At which order in the interaction does each density-matrix bound fail? Singlet MgBe at 5.2 Å, (4e, 8o)

The bond is stretched from 3.06 to 5.2 Å. H is the Coulomb Hamiltonian of 4 electrons in the 8 active orbitals of a ¹A₁ CASSCF/cc-pVDZ solution, with 6 inner orbitals (4 a₁, 1 b₁, 1 b₂) kept full. The orbitals listed are the canonical Hartree–Fock orbitals of this H. This finite model is defined by its integrals in double precision, and its lower bounds say nothing about the continuum.

Orbitals (C2v labels; main atomic weights):
1 (a₁): Be 2sσ
2 (a₁): Mg 3sσ
3 (a₁): σ; Mg 3p 55%, Be 2p 42%
4 (b₁), 5 (b₂): π; Mg 3p 78%, Be 2p 18%
6 (b₁), 7 (b₂): π*; Be 2p 82%, Mg 3p 17%
8 (a₁): σ*; Be 2p 57%, Mg 3p 41%

The determinant Φ with occupations |22000000⟩ lies at −214.1797 hartree. E is H's lowest singlet eigenvalue, in millihartree (mEh) from there, and −E will be called the correlation energy. Now let F be Φ's Fock operator and H(λ) = F + λ(H − F), with integrals again in double precision. E(λ) is its lowest singlet eigenvalue minus ⟨Φ|H(λ)|Φ⟩. How do the lower bounds on E(λ)/λ² depend on λ?

Energy bounds are rounded outwards (lower ones down, upper ones up). The gaps and percentages that follow come from the printed numbers, and are rounded up where marked ≤.

⟨H⟩ is linear in the one- and two-electron density matrices (the moments), so its minimum under conditions that every state obeys is a lower bound, here certified in interval arithmetic. The minimizing moments are called the optimum. With annihilators a, occupations n = a†a and their total N, ⟨B†B⟩ ≥ 0 for any linear combination B of monomials aa (D), a†a† (Q) or a†a (G). For aaa (T1) or a†aa (T2), the three-electron terms cancel in ⟨B†B + BB†⟩ ≥ 0. The moments are spin-invariant, and obey the sum rules ⟨X(N − 4)⟩ = ⟨XS_z⟩ = 0 for X = 1 or a†a.

The orbital energies are −307, −250, 99, 112, 112, 120, 120, 135 mEh. As λ → 0, E/λ² tends to the MP2 energy. In it, moving electrons i,j → a,b gives −c(x² + y² − xy)/Δ, with the repulsion integrals x = (i,a|j,b) and y = (i,b|j,a), the rise Δ in orbital energies, and c = 1, 2 or 4 orderings of the indices. The largest terms are:
1,1 → 7,7: (1,7|1,7) = 62, so −62²/854 = −4.5
1,1 → 6,6: (1,6|1,6) = 62, so −62²/854 = −4.5
2,2 → 5,5: (2,5|2,5) = 52, so −52²/724 = −3.7
2,2 → 4,4: (2,4|2,4) = 52, so −52²/724 = −3.7
1,1 → 3,8: (1,3|1,8) = −37, so −2×37²/848 = −3.2
2,2 → 3,8: (2,3|2,8) = 31, so −2×31²/734 = −2.6
1,1 → 8,8: (1,8|1,8) = 43, so −43²/884 = −2.1
From unrounded integrals, all terms add up to −37.73 (uncertified).

Bounds on E/λ², from above by the numerically exact full-CI state Ψ, with each gap as a share of that correlation energy. Pauli caps each spin orbital at one electron, and – was not solved.
λ | weight of Φ | upper | D+Pauli | DQ | DG | DQG | DQG+T1 | DQG+T1+T2
1/32 | 0.99995 | −38.3784 | −13745 (35714%) | −64.5 (68%) | −38.4316 (0.14%) | −38.3895 (0.029%) | −38.3869 (0.022%) | –
1/16 | 0.99980 | −39.0493 | −6876 (17509%) | −65.0 (66%) | −39.1028 (0.14%) | −39.0586 (0.024%) | −39.0555 (0.016%) | –
1/8 | 0.9991 | −40.4576 | −3442 (8408%) | −65.9 (63%) | −40.5122 (0.13%) | −40.4686 (0.027%) | −40.4632 (0.014%) | −40.4578 (≤ 0.00050%)
1/4 | 0.9960 | −43.5689 | −1725 (3859%) | −67.9 (56%) | −43.6285 (0.14%) | −43.5941 (0.058%) | −43.5824 (0.031%) | −43.5691 (≤ 0.00046%)
1/2 | 0.9784 | −51.2422 | −866 (1590%) | −72.3 (41%) | −51.3231 (0.16%) | −51.3155 (0.14%) | −51.2918 (0.097%) | −51.2426 (0.00078%)
1 | 0.835 | −75.0892 | −440 (486%) | −172.8 (130%) | −75.2781 (0.25%) | −75.2781 (0.25%) | −75.2602 (0.23%) | −75.0925 (0.0044%)
2 | 0.186 | −141.1213 | −323.4 (129%) | −323.1 (129%) | −143.98 (2.0%) | −143.98 (2.0%) | −143.98 (2.0%) | −141.1999 (0.056%)
−1/2 | 0.9927 | −29.5747 | −522 (1665%) | −68.4 (131%) | −30.808 (4.2%) | −29.808 (0.79%) | −29.791 (0.73%) | −29.5751 (0.0014%)
−1 | 0.981 | −24.231 | −305 (1159%) | −83.1 (243%) | −29.11 (20%) | −29.10 (20%) | −27.97 (15%) | −24.986 (3.1%)
seconds at λ = 1 | – | – | 0.1 | 0.2 | 0.2 | 0.2 | 0.5 | 3.0

If a gap in E goes as λᵖ, then doubling λ multiplies the gap in E/λ² by 2ᵖ⁻².
conditions | λ | p
D+Pauli | 1/32 to 1/16 | 2 + log₂(6836.9507/13706.6216) = 1.0
DQ | 1/32 to 1/16 | 2 + log₂(25.9507/26.1216) = 2.0
DG | 1/32 to 1/16 | 2 + log₂(0.0535/0.0532) = 2.0
DQG | 1/32 to 1/16 | 2 + log₂(0.0093/0.0111) = 1.7
DQG+T1 | 1/32 to 1/16 | 2 + log₂(0.0062/0.0085) = 1.5
To judge by these couplings: D+Pauli fails already at first order; DQ and DG get the second-order (MP2) term wrong; the order is not clear for DQG and DQG+T1; DQG+T1+T2 is too tight to measure.

An eigenvalue is the least value of a condition's mean square over B with coefficients of norm 1. These are uncertified, like the moments below (– if above −10⁻⁵).
λ | 1/8 | 1/4 | 1/2 | 1 | 2 | −1/2 | −1
G at the DQ optimum | −0.0016 | −0.0067 | −0.031 | −0.97 | −1.0 | −0.013 | −0.059
T1 at the DQG optimum | – | −0.00028 | −0.0026 | −0.019 | – | −0.00073 | −0.0049
T2 at the DQG optimum | −0.00004 | −0.00057 | −0.0047 | −0.048 | −0.13 | −0.0020 | −0.013

At λ = 1/4, the DQ optimum violates G, for example on orbital 1 [Be 2sσ]. For B = a†₁↑a₁↓, B†B = (1−n₁↑)n₁↓ = n₁↓ − n₁↑n₁↓ has the mean 0.0001 in Ψ, but −0.0013 in that optimum.

At λ = 1/4, the DQG optimum violates T2, for example on orbitals 1 [Be 2sσ], 3 [σ], 4 [π], 6 [π*] and 8 [σ*]. Take B₁ = a†₃↓a₄↑a₁↑, B₂ = a†₈↓a₄↑a₁↑, B₃ = a†₆↓a₃↑a₁↑ and B₄ = a†₄↓a₃↑a₁↑ (braces are anticommutators).
rounded mean of | Ψ | DQG
{B₁†, B₁} = n₁↑(1−n₃↓)n₄↑ + (1−n₁↑)n₃↓(1−n₄↑) = n₃↓ − n₁↑n₃↓ + n₁↑n₄↑ − n₃↓n₄↑ | 0.000827 | 0.000819
{B₂†, B₂} = n₁↑n₄↑(1−n₈↓) + (1−n₁↑)(1−n₄↑)n₈↓ | 0.000878 | 0.000781
{B₃†, B₃} = n₁↑n₃↑(1−n₆↓) + (1−n₁↑)(1−n₃↑)n₆↓ | 0.000918 | 0.000578
{B₄†, B₄} = n₁↑n₃↑(1−n₄↓) + (1−n₁↑)(1−n₃↑)n₄↓ | 0.000492 | 0.000297
{B₁†, B₂} = −[n₁↑n₄↑ − (1−n₁↑)(1−n₄↑)]a†₈↓a₃↓ = (1 − n₁↑ − n₄↑)a†₈↓a₃↓ | −0.000334 | −0.000060
{B₁†, B₃} = −[n₁↑ + (1−n₁↑)]a†₄↑a†₆↓a₃↓a₃↑ = −a†₄↑a†₆↓a₃↓a₃↑ | −0.000018 | −0.000018
{B₁†, B₄} = −[n₁↑ + (1−n₁↑)]a†₄↑a†₄↓a₃↓a₃↑ = −a†₄↑a†₄↓a₃↓a₃↑ | −0.000365 | −0.000383
{B₂†, B₃} = −[n₁↑ + (1−n₁↑)]a†₄↑a†₆↓a₈↓a₃↑ = −a†₄↑a†₆↓a₈↓a₃↑ | −0.000250 | −0.000239
{B₂†, B₄} = −[n₁↑ + (1−n₁↑)]a†₄↑a†₄↓a₈↓a₃↑ = −a†₄↑a†₄↓a₈↓a₃↑ | −0.000186 | −0.000174
{B₃†, B₄} = −[n₁↑n₃↑ − (1−n₁↑)(1−n₃↑)]a†₄↓a₆↓ = (1 − n₁↑ − n₃↑)a†₄↓a₆↓ | −0.000262 | −0.000170
For B = B₁ + B₂ + B₃ + 2B₄, the last column gives ⟨B†B + BB†⟩ = 0.000819 + 0.000781 + 0.000578 + 4×0.000297 − 2×0.000060 − 2×0.000018 − 4×0.000383 − 2×0.000239 − 4×0.000174 − 4×0.000170 = −0.000176, against 0.000135 in Ψ.

At λ = 2, the DQ optimum violates G, for example on orbitals 3 [σ] and 8 [σ*]. Take B₁ = a†₈↓a₃↓ and B₂ = a†₃↑a₈↑.
rounded mean of | Ψ | DQ
B₁†B₁ = n₃↓(1−n₈↓) = n₃↓ − n₃↓n₈↓ | 0.162 | 0.070
B₂†B₂ = (1−n₃↑)n₈↑ = n₈↑ − n₃↑n₈↑ | 0.146 | 0.066
B₁†B₂ = a†₃↓a₈↓a†₃↑a₈↑ = a†₃↑a†₃↓a₈↓a₈↑ | 0.075 | −0.548
In the last column the cross term's size exceeds the Cauchy–Schwarz limit √(0.070×0.066) = 0.068. For B = B₁ + B₂, ⟨B†B⟩ = 0.070 + 0.066 − 2×0.548 = −0.960, against 0.458 in Ψ.

At λ = 2, the DQG optimum violates T2, for example on orbitals 1 [Be 2sσ], 2 [Mg 3sσ] and 6 [π*]. Take B₁ = a†₁↓a₆↑a₂↑ and B₂ = a†₆↓a₂↑a₁↑.
rounded mean of | Ψ | DQG
{B₁†, B₁} = (1−n₁↓)n₂↑n₆↑ + n₁↓(1−n₂↑)(1−n₆↑) = n₁↓ − n₁↓n₂↑ − n₁↓n₆↑ + n₂↑n₆↑ | 0.262 | 0.423
{B₂†, B₂} = n₁↑n₂↑(1−n₆↓) + (1−n₁↑)(1−n₂↑)n₆↓ | 0.292 | 0.056
{B₁†, B₂} = [n₂↑ + (1−n₂↑)]a†₆↑a†₆↓a₁↓a₁↑ = a†₆↑a†₆↓a₁↓a₁↑ | −0.227 | −0.184
In the last column the cross term's size exceeds the Cauchy–Schwarz limit √(0.423×0.056) = 0.154. For B = B₁ + 2B₂, ⟨B†B + BB†⟩ = 0.423 + 4×0.056 − 4×0.184 = −0.089, against 0.522 in Ψ.

The DQ gap is 517 times the DG gap with repulsion (λ = 1), and 12 times it with attraction (λ = −1).